Local energies for hard-core bosons on a graph of five sites and five bonds

The bonds ⟨ij⟩ are 1–2, 2–3, 2–4, 3–4, 4–5. N bosons, at most one to a site, have H = Σ [V nᵢnⱼ − t(bᵢ†bⱼ + bⱼ†bᵢ)]. Enclose the lowest eigenvalue E₀ for
  (a) N = 3; t = 1; V = −4
  (b) N = 3; t = 1 on 2–3, 3–4 and 2 elsewhere; V = 6 on 2–3, 3–4 and −1 elsewhere
  (c) N = 3; t = 1; V = −1

Bounds are rounded outwards (lower ones down, upper ones up). Percentages come from the rounded numbers as printed.

(a) No off-diagonal element is positive, so by Perron–Frobenius some ground state is nonnegative and has every symmetry. Up to the site permutation (1 5)(2 4), the amplitudes (with their weights) are ψ₁ on 11100 (2), ψ₂ on 11010 (2), ψ₃ on 11001 (2), ψ₄ on 10110 (2), ψ₅ on 10101 (1), ψ₆ on 01110 (1). The weight w counts the configurations that share an amplitude. H is symmetric for the squared norm Σ wψ², and ⟨H⟩ = Σ wψ(Hψ)/Σ wψ². On the amplitudes, H acts as
  (Hψ)₁ = −8ψ₁ − ψ₂ − ψ₄
  (Hψ)₂ = −ψ₁ − 8ψ₂ − ψ₃ − ψ₄
  (Hψ)₃ = −ψ₂ − 5ψ₃ − ψ₅
  (Hψ)₄ = −ψ₁ − ψ₂ − 4ψ₄ − ψ₅ − ψ₆
  (Hψ)₅ = −2ψ₃ − 2ψ₄
  (Hψ)₆ = −2ψ₄ − 12ψ₆
The row sums are −10, −11, −7, −8, −4, −14, so E₀ ≥ −14 (Gershgorin).

For any positive ψ, the lowest level is a weighted average of the entry-by-entry ratios Hψ/ψ, as the overlap of ψ with that nonnegative ground state shows. So the least ratio is a lower bound (Barta), while ⟨H⟩ is an upper bound. ψ = (1, 1, 1, 1, 1, 5) gives Hψ = (−10, −11, −7, −12, −4, −62), with ratios −10, −11, −7, −12, −4, −12.4. The least gives E₀ ≥ −62/5 = −12.4, and ⟨H⟩ = (−20 − 22 − 14 − 24 − 4 − 310)/(2 + 2 + 2 + 2 + 1 + 25) = −197/17 ≤ −11.5882.

ψ = (1, 1, 1, 2, 1, 13) gives Hψ = (−11, −12, −7, −24, −6, −160), with ratios of about −11, −12, −7, −12, −6, −12.31. The least gives E₀ ≥ −160/13 ≥ −12.3077, and ⟨H⟩ = (−22 − 24 − 14 − 96 − 6 − 2080)/(2 + 2 + 2 + 8 + 1 + 169) = −1121/92 ≤ −12.1847.

ψ = (4, 4, 1, 11, 2, 81) gives Hψ = (−47, −48, −11, −135, −24, −994), with ratios of about −11.75, −12, −11, −12.27, −12, −12.27. The least gives E₀ ≥ −135/11 ≥ −12.2728, and ⟨H⟩ = (−376 − 384 − 22 − 2970 − 48 − 80514)/(32 + 32 + 2 + 242 + 4 + 6561) ≤ −12.2674.

Hence −12.2728 ≤ E₀ ≤ −12.2674, a gap of 2.0% of the trial energy's depth below the best unsymmetrized configuration (at −12). Numerically (uncertified) E₀ ≈ −12.26806, so the lower bound has 88% of the slack.

(b) Now
  (Hψ)₁ = 5ψ₁ − ψ₂ − 2ψ₄
  (Hψ)₂ = −ψ₁ − 2ψ₂ − 2ψ₃ − ψ₄
  (Hψ)₃ = −2ψ₂ − 3ψ₃ − ψ₅
  (Hψ)₄ = −2ψ₁ − ψ₂ + 6ψ₄ − 2ψ₅ − 2ψ₆
  (Hψ)₅ = −2ψ₃ − 4ψ₄
  (Hψ)₆ = −4ψ₄ + 11ψ₆
The row sums are 2, −6, −6, −1, −6, 7, so E₀ ≥ −6.

ψ = (1, 5, 6, 2, 4, 1) gives Hψ = (−4, −25, −32, −5, −20, 3), with ratios of about −4, −5, −5.33, −2.5, −5, 3. The least gives E₀ ≥ −16/3 ≥ −5.3334, and ⟨H⟩ = (−8 − 250 − 384 − 20 − 80 + 3)/(2 + 50 + 72 + 8 + 16 + 1) = −739/149 ≤ −4.9597.

ψ = (2, 11, 14, 3, 8, 1) gives Hψ = (−7, −55, −72, −15, −40, −1), with ratios of about −3.5, −5, −5.14, −5, −5, −1. The least gives E₀ ≥ −36/7 ≥ −5.1429, and ⟨H⟩ = (−28 − 1210 − 2016 − 90 − 320 − 1)/(8 + 242 + 392 + 18 + 64 + 1) = −733/145 ≤ −5.0551.

ψ = (9, 56, 74, 15, 41, 4) gives Hψ = (−41, −284, −375, −74, −208, −16), with ratios of about −4.56, −5.07, −5.07, −4.93, −5.07, −4. The least gives E₀ ≥ −208/41 ≥ −5.0732, and ⟨H⟩ = (−738 − 31808 − 55500 − 2220 − 8528 − 64)/(162 + 6272 + 10952 + 450 + 1681 + 16) ≤ −5.0610.

Hence −5.0732 ≤ E₀ ≤ −5.0610, a gap of 0.40% of the trial energy's depth below the best unsymmetrized configuration (at −2). Numerically E₀ ≈ −5.0615, so the lower bound has 96% of the slack.

(c) Now
  (Hψ)₁ = −2ψ₁ − ψ₂ − ψ₄
  (Hψ)₂ = −ψ₁ − 2ψ₂ − ψ₃ − ψ₄
  (Hψ)₃ = −ψ₂ − 2ψ₃ − ψ₅
  (Hψ)₄ = −ψ₁ − ψ₂ − ψ₄ − ψ₅ − ψ₆
  (Hψ)₅ = −2ψ₃ − 2ψ₄
  (Hψ)₆ = −2ψ₄ − 3ψ₆
The row sums are −4, −5, −4, −5, −4, −5, so E₀ ≥ −5.

ψ = (3, 4, 3, 4, 3, 5) gives Hψ = (−14, −18, −13, −19, −14, −23), with ratios of about −4.67, −4.5, −4.33, −4.75, −4.67, −4.6. The least gives E₀ ≥ −19/4 = −4.75, and ⟨H⟩ = (−84 − 144 − 78 − 152 − 42 − 115)/(18 + 32 + 18 + 32 + 9 + 25) = −615/134 ≤ −4.5895.

ψ = (8, 10, 7, 11, 8, 14) gives Hψ = (−37, −46, −32, −51, −36, −64), with ratios of about −4.625, −4.6, −4.57, −4.64, −4.5, −4.57. The least gives E₀ ≥ −51/11 ≥ −4.6364, and ⟨H⟩ = (−592 − 920 − 448 − 1122 − 288 − 896)/(128 + 200 + 98 + 242 + 64 + 196) = −2133/464 ≤ −4.5969.

ψ = (39, 48, 33, 53, 38, 66) gives Hψ = (−179, −221, −152, −244, −172, −304), with ratios of about −4.59, −4.60, −4.61, −4.60, −4.53, −4.61. The least gives E₀ ≥ −152/33 ≥ −4.6061, and ⟨H⟩ = (−13962 − 21216 − 10032 − 25864 − 6536 − 20064)/(3042 + 4608 + 2178 + 5618 + 1444 + 4356) ≤ −4.5972.

Hence −4.6061 ≤ E₀ ≤ −4.5972, a gap of 0.56% of the trial energy's depth below the best unsymmetrized configuration (at −3). Numerically E₀ ≈ −4.59738, so the lower bound has 98% of the slack.